An organic radical with 12 nuclei, in a field

An electron spin 1/2 has H = 300 Sᶻ + Σ A S·I (model values, MHz) with 1 × ¹H (I = 1/2, A = 5), 6 × ²H (I = 1, A = −4), 3 × ¹⁴N (I = 1, A = −24) and 2 × ¹⁹F (I = 1/2, A = −30). Bound the lowest energy E at M = Sᶻ + Σ Iᶻ = −4, 0 and 3.

Bounds are rounded outwards (lower ones down, upper ones up), and the pieces' minima and the coefficients in Hψ/ψ are rounded down. Gains and percentages come from the printed bounds.

A star of bonds has no sign problem, so by Perron–Frobenius each group's total spin K is maximal in the lowest state, K = (1/2, 6, 3, 1). Give each a piece A S·K + βSᶻ − μm, with m = Sᶻ + Kᶻ. These sum to H − μM if Σβ = 300 + 3μ, and then E ≥ μM + the sum of their minima. Their lower Breit–Rabi levels are −A/4 − μm − ½√(A²(K+½)² + 2Aβm + β²), or AK/2 ± β/2 − μm in the stretched states m = ±(K+½). With μ = 0, β = (300, 0, 0, 0) gives E ≥ −151.271 − 12.000 − 36.000 − 15.000 = −214.271 at every M.

Barta's bound is E ≥ min Hψ/ψ for any ψ > 0, with the off-diagonal elements made negative. View a group as 2K qubits with n up, and take ψ = Π zⁿ. To the diagonal energy, flip-flops add −Σ|A|z(2K − n)/2 with the electron up, and −Σ|A|n/(2z) with it down.

M = −4. The basis state Sᶻ = −1/2, Kᶻ = (1/2, 0, −3, −1) gives E ≤ −(300 + 5×1/2 + 24×3 + 30×1)/2 = −202.25. With μ = 1.956 the minima are:
  A = 5, β = 47, at m = 0: −1.25 − ½√(5² + 47²) ≥ −24.883
  A = −4, β = 236, at m = −1/2: 1 + 0.978 − ½√(26² + 944 + 236²) ≥ −117.726
  A = −24, β = 16, at m = −7/2 (stretched): −36 − 8 + 6.846 ≥ −37.154
  A = −30, β = 6.868, at m = −3/2 (stretched): −15 − 3.434 + 2.934 ≥ −15.500
So E ≥ −24.883 − 117.726 − 37.154 − 15.500 − 7.824 = −203.087. With z = (15.9, 11.2, 1.18, 1.14), Hψ/ψ is at least:
  electron up, Σn = 6: −215.96 + 42.25n₁ + 20.4n₂ + 2.16n₃ + 2.1n₄, least at (0, 0, 4, 2): −203.12
  electron down, Σn = 7: −211.75 − 2.658n₁ + 1.821n₂ + 1.83n₃ + 1.842n₄, least at (1, 6, 0, 0): −203.482
So E ≥ −203.482 by Barta. Diagonalizing 71 states certifies [−202.8590, −202.8589], with ⟨Kᶻ⟩ ≈ (0.50, −0.02, −2.98, −0.99).

M = 0. The basis state Sᶻ = −1/2, Kᶻ = (1/2, 4, −3, −1) gives E ≤ −(300 + 5×1/2 − 4×4 + 24×3 + 30×1)/2 = −194.25. With μ = 2.1 the minima are:
  A = 5, β = 50.6, at m = 0: −1.25 − ½√(5² + 50.6²) ≥ −26.674
  A = −4, β = 231.3, at m = 7/2: 1 − 7.35 − ½√(26² − 6476.4 + 231.3²) ≥ −115.551
  A = −24, β = 17.4, at m = −7/2 (stretched): −36 − 8.7 + 7.35 ≥ −37.350
  A = −30, β = 7, at m = −3/2 (stretched): −15 − 3.5 + 3.15 ≥ −15.350
So E ≥ −26.674 − 115.551 − 37.350 − 15.350 = −194.925. With z = (13.41, 13.41, 1.182, 1.141), Hψ/ψ is at least:
  electron up, Σn = 10: −262.949 + 36.025n₁ + 24.82n₂ + 2.184n₃ + 2.115n₄, least at (0, 2, 6, 2): −195.975
  electron down, Σn = 11: −211.75 − 2.687n₁ + 1.85n₂ + 1.847n₃ + 1.853n₄, least at (1, 4, 6, 0): −195.955
So E ≥ −195.975 by Barta. Diagonalizing 84 states certifies [−194.7187, −194.7186], with ⟨Kᶻ⟩ ≈ (0.50, 3.98, −2.98, −1.00).

M = 3. The basis state Sᶻ = −1/2, Kᶻ = (1/2, 6, −2, −1) gives E ≤ −(300 + 5×1/2 − 4×6 + 24×2 + 30×1)/2 = −178.25. With μ = 8.4 the minima are:
  A = 5, β = 21.2, at m = 0: −1.25 − ½√(5² + 21.2²) ≥ −12.141
  A = −4, β = 81, at m = 11/2: 1 − 46.2 − ½√(26² − 3564 + 81²) ≥ −75.503
  A = −24, β = 176, at m = −5/2: 6 + 21 − ½√(84² + 21120 + 176²) ≥ −94.606
  A = −30, β = 47, at m = −3/2 (stretched): −15 − 23.5 + 12.6 ≥ −25.900
So E ≥ −12.141 − 75.503 − 94.606 − 25.900 + 25.2 = −182.95. With z = (12.6, 17.9, 3.82, 2.44), Hψ/ψ is at least:
  electron up, Σn = 13: −597.59 + 34n₁ + 33.8n₂ + 33.84n₃ + 21.6n₄, least at (0, 11, 0, 2): −182.59
  electron down, Σn = 14: −211.75 − 2.699n₁ + 1.888n₂ + 8.858n₃ + 8.852n₄, least at (1, 12, 0, 1): −182.941
So E ≥ −182.941 by Barta. Diagonalizing 79 states certifies [−181.4366, −181.4365], with ⟨Kᶻ⟩ ≈ (0.50, 5.99, −2.11, −0.88).

Each bound's distance from the upper end of E's enclosure, relative to that end's gain below the basis state. The last two bounds optimize a log ψ that is quadratic in the n's:
M | gain | pieces | Barta | quadratic, lower | quadratic, upper
−4 | 0.6089 | 37% | 102% | −202.8649 (0.99%) | −202.8569 (0.33%)
0 | 0.4686 | 44% | 268% | −194.7257 (1.5%) | −194.7158 (0.60%)
3 | 3.1865 | 47% | 47% | −181.82 (12%) | −181.4360 (0.016%)